Weighted clusters for the spin-1/2 Heisenberg model on a partly triangle-decorated ruby lattice, J = (−0.6, 1, 0.4)

Spins 1/2 sit on the infinite ruby lattice with an extra site joined to both ends of each bond of one kind. Its 2D cell has twelve sites (A1 to A6, B1 to B6), and A6(0,1) is A6 shifted by (0,1) cells. Each cell's 24 bonds form three symmetry classes:
class 1, J₁ = −0.6: A1–A2, A1–A3, A2–A3, A4–A5, A4–A6, A5–A6 (original bonds, making triangles)
class 2, J₂ = 1: A1–A5, A1–A6(0,1), A2–A4, A2–A6(1,0), A3–A4(0,1), A3–A5(1,0) (original bonds, making hexagons)
class 3, J₃ = 0.4: A1–B1, A1–B4(0,1), A2–B3, A2–B5(1,0), A3–B2, A3–B6, A4–B3, A4–B6(0,−1), A5–B1, A5–B2(−1,0), A6–B4, A6–B5 (making dodecagons)
H = Σ J Sᵢ·Sⱼ counts each bond once, with ħ = 1. Bound the ground-state energy per site, e.

Bounds are rounded outwards (lower ones down, upper ones up). Unless stated otherwise, gaps and percentages come from the printed numbers.

Let c₁, c₂, c₃ be the means of ⟨S·S⟩ over each class. Then e = −0.3 c₁ + 0.5 c₂ + 0.4 c₃. Adding angular momenta shows −c₁ ≥ −1/4 on a bond, 2c₂ ≥ −1 on a two-arm star (A1, A5, A6(0,1)) and c₂ + 2c₃ ≥ −3/4 on a triangle (A1, A5, B1). Multiplying by 0.3, 0.15 and 0.2 and summing gives e ≥ −0.3750.

Any state bounds e from above. These repeat a unit along the given cell vectors, perhaps with commuting or disjoint gates on top, so that interval arithmetic can evaluate them on the infinite lattice.
optimized unit | repeated by | e ≤
twelve unentangled spins | (1,0) (0,1) | −0.21 + 10⁻⁶
twelve spins with 24 commuting gates exp(−iθSᶻSᶻ), one a bond, in local axes | (1,0) (0,1) | −0.2612
one 12-site cluster | (1,0) (0,1) | −0.2664
one 12-site cluster joined by two 4-site gates | (1,0) (0,1) | −0.2665

For Anderson's cluster bound, spread one cell's total couplings, −3.6 for c₁, 6 for c₂ and 4.8 for c₃, over the matching terms in a cluster, to make an operator W. Averaged over its symmetry copies, ⟨W⟩ = 12e in the ground state, so e ≥ λ/12 for its lowest eigenvalue λ. The weights can be tuned, and other terms added with weights that cancel over equivalent places, since neither changes that average. These are six of 50 clusters tried with tuned weights, each the best trade-off of bound and simplicity in its size range, except III, picked as a weaker contrast:
I, a class-3 bond with four of its five neighbours: A1, B1, A5, B4(0,1), A6(0,1), A2
II, a class-3 bond with its five neighbours and one further site: A1, B1, A5, A2, A3, B4(0,1), A6(0,1), A6
III, a square with four of its twelve neighbours: A1, A2, A4, A5, B1, B3, A3, A6
IV, A1 with its six neighbours and four further sites: A1, A5, A6(0,1), B1, B4(0,1), A2, A3, A4, A4(0,1), A3(−1,0), A2(−1,1)
V, B1 with its two neighbours and ten further sites: B1, A1, A5, A2, A4, A3, A6, B2(−1,0), B4(0,1), A3(−1,0), A6(0,1), A2(−1,1), A4(−1,1)
VI, B1 with its two neighbours and eleven further sites: B1, A1, A5, A2, A4, B3, A3, A6, B2(−1,0), B4(0,1), A3(−1,0), A6(0,1), A2(−1,1), A4(−1,1)

The table has certified lower bounds on e, with the number of free weights in brackets. The gap is from a row's best bound to the best trial state's energy, relative to that energy's magnitude, 0.2665.
cluster | sites | bonds by class | equal weights | tuned weights | added pair terms | added four-site terms | gap | seconds
I | 6 | 1+2+4 | −0.3402 | −0.3354 (4) | −0.3354 (5) | −0.3354 (11) | 26% | <0.1
II | 8 | 4+2+4 | −0.3378 | −0.3196 (7) | −0.3133 (15) | −0.3108 (70) | 17% | 0.3
III | 8 | 6+2+4 | −0.3939 | −0.3925 (1) | none free | none free | 47% | 0.1
IV | 11 | 5+6+4 | −0.3874 | −0.3026 (5) | −0.3003 (13) | −0.2981 (68) | 12% | 3
V | 13 | 6+7+6 | −0.3397 | −0.2969 (8) | −0.2948 (23) | not run | 11% | 2
VI | 14 | 6+7+8 | −0.3226 | −0.2964 (9) | −0.2930 (26) | not run | 9.9% | 3
On VI, tuned weights close 47% of the gap from −0.3226 and added pair terms 6.1%. The 6 sites of I beat the 8 of III by 0.0571.

Number the sites of VI from 1 to 14. Each row's terms share its weight evenly.
for | terms | equal weight | mean in a ground state of that W | tuned weight
c₁ | 2–4, 3–5 | −1.2 | 0.209 | −2.2
c₁ | 2–7, 3–8 | −1.2 | 0.229 | −2.06
c₁ | 4–7, 5–8 | −1.2 | 0.238 | 0.66
c₂ | 2–3 | 6/7 | −0.282 | 2.35
c₂ | 2–12, 3–11 | 12/7 | −0.146 | 2.92
c₂ | 4–5 | 6/7 | −0.365 | 0.07
c₂ | 11–14, 12–13 | 12/7 | −0.588 | 0.59
c₂ | 13–14 | 6/7 | −0.330 | 0.07
c₃ | 1–2, 1–3 | 1.2 | −0.168 | 1.89
c₃ | 2–10, 3–9 | 1.2 | −0.344 | 1.49
c₃ | 4–6, 5–6 | 1.2 | −0.175 | 0.14
c₃ | 9–11, 10–12 | 1.2 | −0.118 | 1.28
Equal weights let c₂ be −0.588 on 11–14 but −0.146 on the equivalent 2–12. Tuning gives these two terms the weights 0.30 and 1.5, and both means become −0.383 in a mixture of the tuned W's lowest states. For total Sᶻ = 0, 1, 2, 3, 4, W's lowest levels are −3.5574, −3.5572, −3.5285, −3.4202, −3.1800, and no other sector goes below the least of them. With these rounded weights, interval Cholesky factorization proves W ≥ −3.5575, so e ≥ −0.2965. The table's −0.2964 comes from a separate certificate, with the weights tuned to seven decimals.

That optimum still tells apart operators that the lattice makes equivalent. Added terms equalize the sets (a), (b) and (c) in turn, each the best of up to four tried, using six of the 17 further free weights.
set | added terms | mean just before its turn | weight
(a) | S·S on 1–4, 1–5 | −0.119 | −0.333
(a) | S·S on 2–6, 3–6 | −0.028 | 0.351
(a) | S·S on 7–10, 8–9 | −0.200 | −0.018
(b) | S·S on 2–8, 3–7 | −0.181 | 0.7
(b) | S·S on 4–8, 5–7 | −0.250 | −0.241
(b) | S·S on 4–12, 5–11 | −0.227 | −0.459
(c) | S·S on 1–7, 1–8 | −0.110 | 0.068
(c) | S·S on 4–10, 5–9 | −0.207 | −0.126
(c) | S·S on 6–7, 6–8 | −0.099 | 0.058
The twelve earlier weights are now −2.977, −0.93, 0.307, 2.528, 2.974, −0.085, 0.487, 0.096, 2.398, 1.372, 0.039, 0.991. With this rounding, W ≥ −3.5305, so e ≥ −0.2943, a gain of 0.0022. With unrounded weights, the three steps bring 41%, 33% and 26% of the gain. The table's −0.2930 comes from a separate certificate, with all 26 free weights tuned to seven decimals.

The best lower bound is the table's entry for VI with added pair terms, whose certificate isn't printed. So −0.2930 ≤ e ≤ −0.2665, which is 0.0565 to 0.0830 below the unentangled state's −0.21. Diagonalizing 12 sites with periods (1,0) (0,1) gives an uncertified −0.3075, which the lower bound rules out for the infinite lattice.
uncertified mean | optimum of cluster VI | best trial state | difference × coefficient in e
c₁ | 0.2087 | 0.1635 | 0.0136
c₂ | −0.3871 | −0.3775 | 0.0048
c₃ | −0.0920 | −0.0721 | 0.0080
The last column adds up to 0.0264, which differs from cluster VI's gap of 0.0265 owing to rounding.

Retuning cluster V, without added terms, at other values of J₃ gives these bounds, beside its uncertified means:
J₃ | e ≥ | c₁ | c₂ | c₃
−0.2 | −0.2814 | 0.21 | −0.42 | 0.03
0 | −0.2784 | 0.21 | −0.43 | 0.00
0.2 | −0.2821 | 0.21 | −0.42 | −0.04
0.6 | −0.3237 | 0.22 | −0.32 | −0.16
0.8 | −0.3638 | 0.21 | −0.21 | −0.24
1.2 | −0.4889 | 0.14 | 0.12 | −0.42
Used as a trial state at another J₃, the original ground state has energy e + (c₃)(J₃ − 0.4), which can't be below that row's bound. Since e ≤ −0.2665, J₃ = 0.8 gives c₃ ≥ (−0.3638 + 0.2665)/0.4 ≥ −0.244 and J₃ = −0.2 gives c₃ ≤ (−0.2814 + 0.2665)/(−0.6) ≤ 0.025.